Bounding an observable with 2-RDM conditions: 6 electrons in 7 orbitals of the molecule N#COC1C=C1

The molecule C₄H₃NO (SMILES N#COC1C=C1, with its heavy atoms numbered from the left). Bond lengths in Å: C5–C6 1.31; C4–C6 1.48; C5–H8 1.06. We keep 6 electrons in 7 localized RHF/6-31G orbitals, and freeze the other 36. Filled in the mean field: 1 = σ(C5–H8), 2 = σ(C4–C6), 3 = π(C5–C6). Empty: 4 = π*(C5–C6), 5 = σ*(C4–C6), 6 = σ*(C5–H8), 7 = outer π(C5–C6). Outer orbitals lie beyond the valence shells.

H = Σ h_pq E_pq + ½ Σ (pq|rs)(E_pq E_rs − δ_qr E_ps), where E_pq = a_p†a_q + b_p†b_q, and a and b annihilate up and down electrons. Our bounds are for this finite model, defined by these rounded integrals, with h_pq = h_qp, (pq|rs) = (qp|rs) = (rs|pq) and all others zero. Repulsion integrals under 10 were replaced by their mean field. All energies are in millihartree.
h11 = −2691, h22 = −2696, h33 = −2403, h44 = −2162, h55 = −1841, h66 = −1709, h77 = −1359, h12 = 81, h13 = 2, h16 = −241, h17 = 11, h23 = 18, h25 = 89, h26 = 9, h34 = −87, h37 = 325, h46 = −2, h47 = 32, h56 = −32, h57 = 3, h67 = 7
(11|11) = 698, (11|22) = 254, (11|33) = 366, (11|44) = 404, (11|55) = 256, (11|66) = 657, (11|77) = 357, (22|22) = 658, (22|33) = 398, (22|44) = 404, (22|55) = 611, (22|66) = 252, (22|77) = 331, (33|33) = 448, (33|44) = 463, (33|55) = 403, (33|66) = 355, (33|77) = 393, (44|44) = 503, (44|55) = 414, (44|66) = 389, (44|77) = 411, (55|55) = 614, (55|66) = 253, (55|77) = 339, (66|66) = 674, (66|77) = 348, (77|77) = 375
(13|13) = 21, (14|14) = 33, (16|16) = 157, (23|23) = 21, (24|24) = 17, (25|25) = 153, (34|34) = 138, (35|35) = 14, (36|36) = 12, (37|37) = 57, (45|45) = 17, (46|46) = 20, (47|47) = 65, (67|67) = 10
(11|12) = 28, (11|16) = 21, (11|17) = −11, (11|26) = −28, (11|34) = 125, (11|37) = −58, (11|47) = −61, (22|12) = −35, (22|16) = 41, (22|26) = 35, (22|34) = −78, (22|37) = −68, (22|47) = 35, (33|12) = −13, (33|16) = 75, (33|25) = −50, (33|37) = −73, (44|12) = −11, (44|16) = 89, (44|25) = −71, (44|37) = −95, (44|47) = −10, (55|12) = −32, (55|16) = 44, (55|26) = 31, (55|34) = −81, (55|37) = −75, (55|47) = 42, (66|12) = 27, (66|16) = −16, (66|17) = −11, (66|26) = −33, (66|34) = 117, (66|37) = −62, (66|47) = −63, (77|16) = 66, (77|25) = −41, (77|34) = 20, (77|37) = −55, (77|47) = −16
(12|16) = −13, (12|34) = 11, (13|14) = 25, (13|36) = 14, (13|46) = 18, (13|67) = −11, (14|36) = 17, (14|46) = 23, (14|67) = −14, (15|25) = −11, (16|26) = 14, (16|34) = 38, (16|37) = −37, (16|47) = −38, (23|24) = −17, (23|35) = −11, (23|45) = 15, (24|35) = 12, (24|45) = −16, (25|34) = 54, (25|37) = 24, (25|47) = −32, (25|56) = 16, (26|34) = −14, (34|47) = −74, (35|45) = −14, (36|46) = 15, (46|67) = −11

We want two-sided bounds on A = n2, the number of electrons in σ(C4–C6), in the lowest singlet. Which conditions matter for it? The variational 2-RDM (two-electron reduced density matrix) lower bound, or bootstrap, is a semidefinite program. Its unknowns are the one- and two-body moments (expectation values), and it minimizes ⟨H⟩ under conditions that the true state meets. The moments that it finds, the minimizer, need not be those of any state. They can be taken real, and averaged over spin rotations. We start with the sum rules ⟨N⟩ = 6, ⟨E_pq N⟩ = 6⟨E_pq⟩ and ⟨S²⟩ = 0, and with ⟨O†O⟩ ≥ 0 for every O that removes two electrons (the P condition), adds two (Q) or moves one (G). To bound A, we minimize ⟨A⟩ or ⟨−A⟩ instead, with the ceiling ⟨H⟩ ≤ −9853.57, which is just above the energy of multireference CISD (up to two electrons moved from 2220000, 2202000 or 2020200). We build several such CI states with the help of the exact eigenvector, and pick one with a small error. At each step we try further conditions, going on to larger ones, up to a limit, if none gains much. We shortlist them by their results, and from that list keep the cheapest that narrows the range at least three quarters as much as the best. Tables also give the gain in the energy bound.

For orbital 1, say, α1 = a1†a1, β1 = b1†b1, α1′ = 1 − α1, n1 = E11, m1 = 2 − n1, S1 is its spin, and z1, s1 and d1 project on zero, single and double occupation. A configuration lists the number of electrons in each orbital. We compare with a trial state, here the lowest singlet eigenvector, at −9853.736. Its main configurations, with their weights rounded down, are 2220000 94.5%, 2202000 3.2%, 2020200 0.69%, 0220020 0.61%, 2111100 0.30%, 1211010 0.19%. Numbers are computed in floating point unless they are called proved. Proved bounds are rounded outwards. Unproved energies and gains can be off by 1 in their last digit, as we round them so that they add up. Working uses the printed numbers, an expectation value given without working uses the unrounded moments, and a 0 may be a small number rounded.

The trial state has ⟨A⟩ = 1.9811. Adding λA to H, made Hermitian, would change its energy by λ⟨A⟩ − ½χλ² to second order, with χ = 0.0387 per hartree. So actual states with a small extra energy g can shift ⟨A⟩ by about √(2χg). P, Q and G bound the energy by −9859.310, which is g = 5.740 below the ceiling, and that suggests a range of ±0.0211. Diagonalizing H + λA for all λ shows that actual singlet states within that g shift it by −0.0272 and +0.0151 at most.

Step 1. The range is 1.9497 to 1.9949, a width of 0.0452. We always look at the end that is further from the trial state's value. Here that is the lower end, the minimizer of ⟨A⟩. We show a few of the moments, rounded, in units of 10⁻⁴. We mostly pick ones that differ a lot from the trial state's, or that A or a test below depends on.
moment | meaning | trial state | minimizer
d5 | σ*(C4–C6) doubly occupied | 74 | 204
m2 | holes in σ(C4–C6) | 189 | 503
n2 | electrons in σ(C4–C6) | 19811 | 19497
n5 | electrons in σ*(C4–C6) | 185 | 461
m2n5 | holes in σ(C4–C6) times electrons in σ*(C4–C6) | 331 | 881
S4·S5 | spin correlation of π*(C5–C6) and σ*(C4–C6) | −15 | −39
E52² | a pair from σ(C4–C6) to σ*(C4–C6) | −1701 | −2742
Against the trial state, the minimizer changes the terms of H that move no electrons by +32.85. Among the others, it saves most on moving a pair from σ(C4–C6) to σ*(C4–C6) (−15.94).
With K = n4 + n5 + n6 + n7 electrons excited, ⟨K(K − 1)⟩/⟨K⟩ would be 1 for double excitations alone. It is 1.05 in the trial state and 1.72 in the minimizer, whose excitations come in larger bunches.

To find the numbered tests, we scan thousands of simple inequalities at the minimizer, and pick a few that it breaks, favouring short ones with a large estimated gain.

(1) The spin of σ*(C4–C6) can't pair fully with σ(C4–C6) and π*(C5–C6) at once. They have spin j ≤ 1, and its product with a spin ½ is at least −(j + 1)/2. So S5·(S2 + S4) ≥ −s5.
⟨s5 + S2·S5 + S4·S5⟩ = 53 + (−28) + (−39) = −14, which is impossible. The trial state gives 1.7.

(2) X = m2 − n5, or 2 less the electrons in σ(C4–C6) and σ*(C4–C6), takes integer values, so X² ≥ X.
⟨X⟩ = ⟨m2 − n5⟩ = 503 − 461 = 42
⟨X²⟩ = ⟨m2 + n5 + 2 z2 + 2 d5 − 2 m2n5⟩ = 503 + 461 + 2(208) + 2(204) − 2(881) = 26
⟨½X(X − 1)⟩ = ½(26) − ½(42) = −8, which is impossible. The trial state gives 2.8.

Erdahl's T2 condition is ⟨O†O + OO†⟩ ≥ 0 for any sum O of products of a creator followed by two annihilators. The three-body terms cancel.
(3) This tests the amplitude for moving two electrons from σ(C4–C6) and π*(C5–C6) to π(C5–C6) and σ*(C4–C6) with the T2 operators u = b5†a2a5, v = b4†a3a5 and w = b5†a3a4, writing (u,v) for ⟨u†v + vu†⟩.
(u,u) = ⟨α2α5β5′ + α2′α5′β5⟩ = ⟨α5 − α2′α5 + α2′β5 − α5β5⟩ = 230 − 230 + 211 − 204 = 7
(v,v) = ⟨α3β4′α5 + α3′β4α5′⟩ = ⟨α5 + α3′β4 − α3′α5 − β4α5⟩ = 230 + 363 − 53 − 71 = 469
(w,w) = ⟨α3α4β5′ + α3′α4′β5⟩ = ⟨α4 − α3′α4 + α3′β5 − α4β5⟩ = 408 − 392 + 70 − 71 = 15
(u,v) = ⟨−a3†b5†b4a2⟩ = 115
(u,w) = ⟨a2†a5†a4a3⟩ = −1
(v,w) = ⟨−a5†b5†b4a4⟩ = −41
For O = 4u − v − w, (O,O) = 16(7) + 469 + 15 − 8(115) − 8(−1) + 2(−41) = −398, which is impossible. The trial state gives 136.

T1 is like T2, but for products of three annihilators. Braces limit O to some orbitals. Three sets in braces give the orbitals for each of O's three factors. We can ask that a few orbitals have a positive reduced density matrix, with only the electron numbers and spins that the other orbitals can complete. Its higher moments are new unknowns, shared with any other condition on those orbitals. The Brillouin conditions are ⟨[H, E_pq]⟩ = 0, which holds in any eigenstate.
A condition's cost is its number of Lagrange multipliers: one for an equation or inequality, and r(r + 1)/2 for each spin block with r rows, which makes 3724 for P, Q and G.
To search for good orbitals for a type of condition, we estimate the gains of many choices for the end that we look at, solve with up to three of the most promising, and list the best for that end. Other candidates may just take the orbitals of a numbered test. In all we solve with 20 conditions, and list 10. From a long list like this one we also drop some at random, but never the best of all for that end.
condition | cost | energy gain | least ⟨A⟩ | greatest ⟨A⟩ | width
(1) alone | 1 | 0.020 | 1.9498 | 1.9949 | 0.0451
(3) with any coefficients | 6 | 0.313 | 1.9515 | 1.9948 | 0.0433
density matrix of {2,5} | 15 | 0.008 | 1.9498 | 1.9949 | 0.0451
(2) for every choice of orbitals | 21 | 0.000 | 1.9498 | 1.9949 | 0.0451
Brillouin conditions | 21 | 0.000 | 1.9498 | 1.9948 | 0.0450
density matrix of {2,4,5} | 105 | 0.267 | 1.9512 | 1.9948 | 0.0436
T2 on {1,2,3,4}†{6}{1,4,6} | 246 | 0.675 | 1.9525 | 1.9943 | 0.0418
T1 on {2,3}{4,5}{2,3,5,6} | 289 | 0.971 | 1.9529 | 1.9946 | 0.0417
T1 on {1,3,4,6,7} | 875 | 1.758 | 1.9561 | 1.9931 | 0.0370
density matrix of {2,3,4,5} | 902 | 1.189 | 1.9551 | 1.9943 | 0.0392
The Brillouin conditions close 0% of the energy gap, and under 1% of the range. We keep T1 on {1,3,4,6,7}.

Step 2. We look at the lower end, the minimizer of ⟨A⟩.
moment | meaning | trial state | minimizer
d5 | σ*(C4–C6) doubly occupied | 74 | 189
m2 | holes in σ(C4–C6) | 189 | 439
n2 | electrons in σ(C4–C6) | 19811 | 19561
n5 | electrons in σ*(C4–C6) | 185 | 421
E52² | a pair from σ(C4–C6) to σ*(C4–C6) | −1701 | −2614
⟨K(K − 1)⟩/⟨K⟩ is 1.63, against 1.05 in the trial state.

(4) The spin of π(C5–C6) can couple to σ*(C4–C6) only while that holds one electron, and S3·S5 is −¾ in a singlet and ¼ in a triplet. So S3·S5 ≤ ¼ s5.
⟨¼ s5 − S3·S5⟩ = ¼(43) − 22 = −11.25, which is impossible. The trial state gives 1.5.

(5) W = 2 S2·S5 + S4·S5 vanishes unless σ*(C4–C6) has an unpaired electron. If only orbital 2 has one too, W ≥ −3/2, and if only 4 has, W ≥ −¾. If both have, W is ¾ in the quartet and −¾ ± ½√3 in the doublets. So, rounding down, W ≥ −(13/8) s5.
⟨(13/8) s5 + 2 S2·S5 + S4·S5⟩ = (13/8)(43) + 2(−27) + (−38) ≈ −22.1, which is impossible. The trial state gives 5.

Doublet or quartet limits O to that spin. A triangle inequality says that the probabilities of an occupation pattern on three spin orbitals and of its opposite have a nonnegative sum.
We solve with 14 conditions, and list 10.
condition | cost | energy gain | least ⟨A⟩ | greatest ⟨A⟩ | width
(4) alone | 1 | 0.025 | 1.9562 | 1.9931 | 0.0369
Brillouin conditions | 21 | 0.010 | 1.9561 | 1.9930 | 0.0369
(4) for every choice of orbitals | 42 | 0.025 | 1.9562 | 1.9931 | 0.0369
density matrix of {2,4,5} | 105 | 0.352 | 1.9573 | 1.9928 | 0.0355
(5) for every choice of orbitals | 210 | 0.058 | 1.9563 | 1.9931 | 0.0368
T2 on {3,4,5}†{5}{2,3,4,5} | 276 | 0.638 | 1.9590 | 1.9928 | 0.0338
quartet T1 | 630 | 0.778 | 1.9587 | 1.9921 | 0.0334
all triangle inequalities | 728 | 0.047 | 1.9562 | 1.9930 | 0.0368
quartet T2 on {2,3,4,5,6} | 1275 | 1.626 | 1.9630 | 1.9914 | 0.0284
quartet T2 on {1,2,4,5,6}†{2,4,5,6}{3,4,5,6} | 1275 | 1.534 | 1.9623 | 1.9914 | 0.0291
We keep quartet T2 on {2,3,4,5,6}.

Step 3. We look at the lower end, the minimizer of ⟨A⟩.
moment | meaning | trial state | minimizer
m2 | holes in σ(C4–C6) | 189 | 370
n2 | electrons in σ(C4–C6) | 19811 | 19630
m2n5 | holes in σ(C4–C6) times electrons in σ*(C4–C6) | 331 | 636
m3n4 | holes in π(C5–C6) times electrons in π*(C5–C6) | 1364 | 1409
E52² | a pair from σ(C4–C6) to σ*(C4–C6) | −1701 | −2330
⟨K(K − 1)⟩/⟨K⟩ is 1.36, against 1.05 in the trial state.

(6) X = n4 + n7 − m3, the electrons in π(C5–C6), π*(C5–C6) and outer π(C5–C6) less 2, takes integer values, so X² ≥ X.
⟨X⟩ = ⟨n4 + n7 − m3⟩ = 763 + 40 − 770 = 33
⟨X²⟩ = ⟨m3 + n4 + n7 + 2 z3 + 2 d4 + 2 d7 − 2 m3n4 − 2 m3n7 + 2 n4n7⟩ = 770 + 763 + 40 + 2(337) + 2(341) + 2(7) − 2(1409) − 2(58) + 2(7) = 23
⟨½X(X − 1)⟩ = ½(23) − ½(33) = −5, which is impossible. The trial state gives 5.9.

(7) This tests the amplitude for moving an electron from σ(C5–H8) to σ(C4–C6) with the T1 operators u = b2a4a5, v = b1a4a5 and w = a2a4b5.
(u,u) = ⟨β2α4α5 + β2′α4′α5′⟩ = ⟨β2′ − β2′α4 − β2′α5 + α4α5⟩ = 185 − 38 − 150 + 14 = 11
(v,v) = ⟨β1α4α5 + β1′α4′α5′⟩ = ⟨β1′ − β1′α4 − β1′α5 + α4α5⟩ = 96 − 23 − 28 + 14 = 59
(w,w) = ⟨α2α4β5 + α2′α4′β5′⟩ = ⟨α2′ − α2′α4 − α2′β5 + α4β5⟩ = 185 − 30 − 150 + 36 = 41
(u,v) = ⟨−b2†b1 + b2†b1α4 + b2†b1α5⟩ = −(−20) + 6 + 9 = 35
(u,w) = ⟨−a2†b5†b2a5⟩ = −18
(v,w) = ⟨−a2†b5†b1a5⟩ = −4
For O = 3u − v + w, (O,O) = 9(11) + 59 + 41 − 6(35) + 6(−18) − 2(−4) = −111, which is impossible. The trial state gives 64.

We solve with 23 conditions, and list 10.
condition | cost | energy gain | least ⟨A⟩ | greatest ⟨A⟩ | width
(6) alone | 1 | 0.000 | 1.9630 | 1.9914 | 0.0284
T1 on {4}{5}{1,2} | 13 | 0.063 | 1.9632 | 1.9912 | 0.0280
Brillouin conditions | 21 | 0.030 | 1.9631 | 1.9913 | 0.0282
density matrix of {3,4,7} | 105 | 0.002 | 1.9631 | 1.9914 | 0.0283
T1 on {1,2,4,5} | 220 | 0.117 | 1.9634 | 1.9911 | 0.0277
T1 on {1,2,5,6} | 220 | 0.139 | 1.9635 | 1.9911 | 0.0276
density matrices of {1,2,4,6} and {1,2,5,6} | 1804 | 0.719 | 1.9665 | 1.9900 | 0.0235
quartet T2 on {1,2,3,4,5,6}†{1,4,5,6}{2,4,5,6} | 1830 | 0.447 | 1.9648 | 1.9905 | 0.0257
T1 on {1,2,3,4,5,6} | 2695 | 0.785 | 1.9665 | 1.9897 | 0.0232
all of T1 | 6958 | 1.277 | 1.9694 | 1.9885 | 0.0191
We keep all of T1.

In one more step we solve with 18 conditions, but the one that we would keep narrows the range by only 5%. We stop without it.

T2′ extends T2 by letting each of its two squares add its own single annihilators, on any of the same orbitals, to O.
For comparison, we add whole conditions to P, Q and G in place of ours.
condition | cost | energy gap | width | width with the Brillouin conditions too
all of T1 | 6958 | 0.915 | 0.0192 | 0.0192
all of T2′ | 74781 | 0.101 | 0.0092 | 0.0091

For the conditions that we kept, the Lagrange multipliers write A and −A as constants plus terms with nonnegative expectation values (sum-of-squares certificates, too long to print). Rounding them and the trial state, checking in exact arithmetic and rounding the result outwards proves 1.9694 ≤ ⟨A⟩ ≤ 1.9885.